Contact forces on a line: energy bounds for AAB, AAC and AABC with masses 1 : 1 : 6

Particles on a continuous line, at zero total momentum, have H = Σpᵢ²/2mᵢ − Σgᵢⱼ δ(xᵢ − xⱼ), with ħ = 1, masses m_A = 1, m_B = 1 and m_C = 6, and couplings g_AA = 3, g_AB = 3, g_AC = 1 and g_BC = 2. Like particles are bosons. Bound the bottom E of the spectrum of AAB, AAC and AABC, and test its stability.

Bounds given as decimals are rounded outwards (lower ones down, upper ones up), and decimal values of ε down. Percentages come from the printed numbers.

Pairs. If the kinetic energy is shared out as Σaᵢⱼpᵢⱼ², with pᵢⱼ conjugate to xᵢ − xⱼ, each attractive pair contributes at least −g²/4a. With μ the reduced mass, the naive a = 1/[2μ(N − 1)], for N particles, drops the pairs' overall motion, and Hall and Post's a = (mᵢ + mⱼ)/(2μΣm) does not. Their optimized version also mixes spectators' momenta into each pᵢⱼ (particles are numbered alphabetically). Percentages are gaps to the best upper bound, relative to its size.
For AAB, the attractive pairs AA and AB get a = (1/2, 1/2) and E ≥ −9/2 + 2 × (−9/2) = −27/2 (50%), or a = (2/3, 2/3) and E ≥ −27/8 + 2 × (−27/8) = −81/8 (13%). Optimizing gained nothing.
For AAC, the attractive pairs AA and AC get a = (1/2, 7/24) and E ≥ −9/2 + 2 × (−6/7) = −87/14 (59%), or a = (1/4, 49/96) and E ≥ −9 + 2 × (−24/49) = −489/49 (155%). With p₁₂ = (p₁ − p₂)/2 and p₁₃ = (p₁ − p₃)/2, the shares can be a = (0.85185, 0.29629), rounded down, and E ≥ −4.329 (11%).
For AABC, the attractive pairs AA, AB, AC and BC get a = (1/3, 1/3, 7/36, 7/36) and E ≥ −27/4 + 2 × (−27/4) + 2 × (−9/7) − 36/7 = −783/28 (86%), or a = (2/9, 2/9, 49/108, 49/108) and E ≥ −81/8 + 2 × (−81/8) + 2 × (−27/49) − 108/49 ≥ −33.69 (124%). With p₁₂ = (p₁ − p₂)/2, p₁₃ = (p₁ − p₃)/2 − (1/50)p₂ − (3/50)p₄, p₁₄ = (p₁ − p₄)/2 − (1/11)p₂ − (3/22)p₃ and p₃₄ = (p₃ − p₄)/2 − (3/38)(p₁ + p₂), the shares can be a = (0.5790, 0.5477, 0.1785, 0.3240), rounded down, and E ≥ −17.99 (20%).

Orderings. Cut space into the orderings of the particles, and split each contact's g into shares y and y′ for the two orderings that meet there. In one ordering, give the particles numbers u that step up by y from left to right. Completing the squares |∂ᵢΨ + 2mᵢuᵢΨ|², with Σmu shifted to 0, absorbs those shares and leaves the energy ε = −2[Σmu² − (Σmu)²/Σm], so E ≥ min ε. One choice is y = g/2. Another is Barta's, 2mᵢuᵢ = −∂ᵢ ln ψ for ψ = exp(−Σκᵢⱼ|xᵢ − xⱼ|) with κ = μg, and then ε is ψ's local energy. Mirror images are counted together.
For AAB, κ = 3/2 (AA) and 3/2 (AB).
ordering | ε for y = g/2 | 2mu from ψ | its ε
AAB | −9 | −3, 0, 3 | −9
ABA | −9 | −3, 0, 3 | −9
The local energy is the same in every ordering, so ψ is the exact ground state.
For AAC, κ = 3/2 (AA) and 6/7 (AC).
ordering | ε for y = g/2 | 2mu from ψ | its ε
AAC | −111/16 | −33/14, 9/14, 12/7 | −3.230
ACA | −1 | −33/14, 0, 33/14 | −5.557
Halving is limited by AAC, where u = (0, 3/2, 2) and E ≥ −2[105/4 − (27/2)²/8] = −111/16 (78%). Barta's choice is limited by ACA, and gives E ≥ −5.557 (42%).
For AABC, κ = 3/2 (AA), 3/2 (AB), 6/7 (AC) and 12/7 (BC).
ordering | ε for y = g/2 | 2mu from ψ | its ε
AABC | −34 | −27/7, −6/7, 9/7, 24/7 | −471/49
AACB | −10 | −27/7, −6/7, 0, 33/7 | −927/49
ABAC | −25 | −27/7, −12/7, 15/7, 24/7 | −597/49
ABCA | −13 | −27/7, −12/7, 12/7, 27/7 | −813/49
ACAB | −73/9 | −27/7, −12/7, 6/7, 33/7 | −939/49
BAAC | −25 | −33/7, −6/7, 15/7, 24/7 | −723/49
Halving is limited by AABC, where u = (0, 3/2, 3, 4) and E ≥ −2[429/4 − (57/2)²/9] = −34 (126%). Barta's choice is limited by ACAB, and gives E ≥ −939/49 (28%).

Best shares. Maximizing min ε, with y + y′ ≥ g at each contact, is a convex problem, whose solution is rounded here. The last column compares its multipliers with the orderings' probabilities in the best one-term trial state, each rounded so that they add up to 1. For AAC:
ordering | y | ε | probability
AAC | 1.5, 0.01 | −3.983 | 0.637 / 0.706
ACA | 0.99, 0.99 | −3.921 | 0.363 / 0.294
So E ≥ −3.983, and with six decimals in y, E ≥ −3.961 (1.4%, 0.01 s).
For AABC:
ordering | y | ε | probability
AABC | 1.5, 1.2, 0.11 | −15.28 | 0.141 / 0.181
AACB | 1.5, 0.46, 1.89 | −15.19 | 0.203 / 0.177
ABAC | 1.3, 1.8, −0.46 | −15.21 | 0.140 / 0.162
ABCA | 1.2, 1, 1.46 | −15.28 | 0.200 / 0.179
ACAB | 1.45, 0.54, 1.8 | −15.29 | 0.184 / 0.158
BAAC | 1.7, 1.5, −0.45 | −15.25 | 0.132 / 0.143
So E ≥ −15.29, and with six decimals in y, E ≥ −15.25 (1.5%, 0.03 s).

Upper bounds. The state exp(−Σ c × gap between neighbours) is continuous if each rate c depends only on the two groups that the gap separates, and an ordering then has weight Π1/c, as does its mirror image.
For AAC, ψ has c = 33/14 (A|AC) and 12/7 (C|AA), and the weighted mean of its unrounded ε gives E ≤ −77/20. Rates (2.4, 2) give −3.887, and a sum of six such terms gives −3.907 (0.2 s).
For AABC, ψ has c = 27/7 (A|ABC), 33/7 (B|AAC), 24/7 (C|AAB), 33/7 (AA|BC) and 39/7 (AB|AC), and the weighted mean of its ε gives E ≤ −14.71. Rates (3.9, 4.4, 4.3, 5.1, 5.7) give −14.94, and a sum of six such terms gives −15.03 (2.1 s).

Result. The same method bounds the fragments, whose energies are the break-up thresholds. For AAB, E = −9. The thresholds obey E(AA) ≥ −9/4 and E(AB) ≥ −9/4, so AAB is stable by at least 6.7. For AAC, −3.961 ≤ E ≤ −3.907. The thresholds obey E(AA) ≥ −9/4 and E(AC) ≥ −3/7, so AAC is stable by at least 1.6. For AABC, −15.25 ≤ E ≤ −15.03. The thresholds obey E(AAB) ≥ −9.00, E(ABC) ≥ −5.78, E(BC) + E(AA) ≥ −3.97 and E(AAC) ≥ −3.97, and the rest are no lower than the last, so AABC is stable by at least 6.0.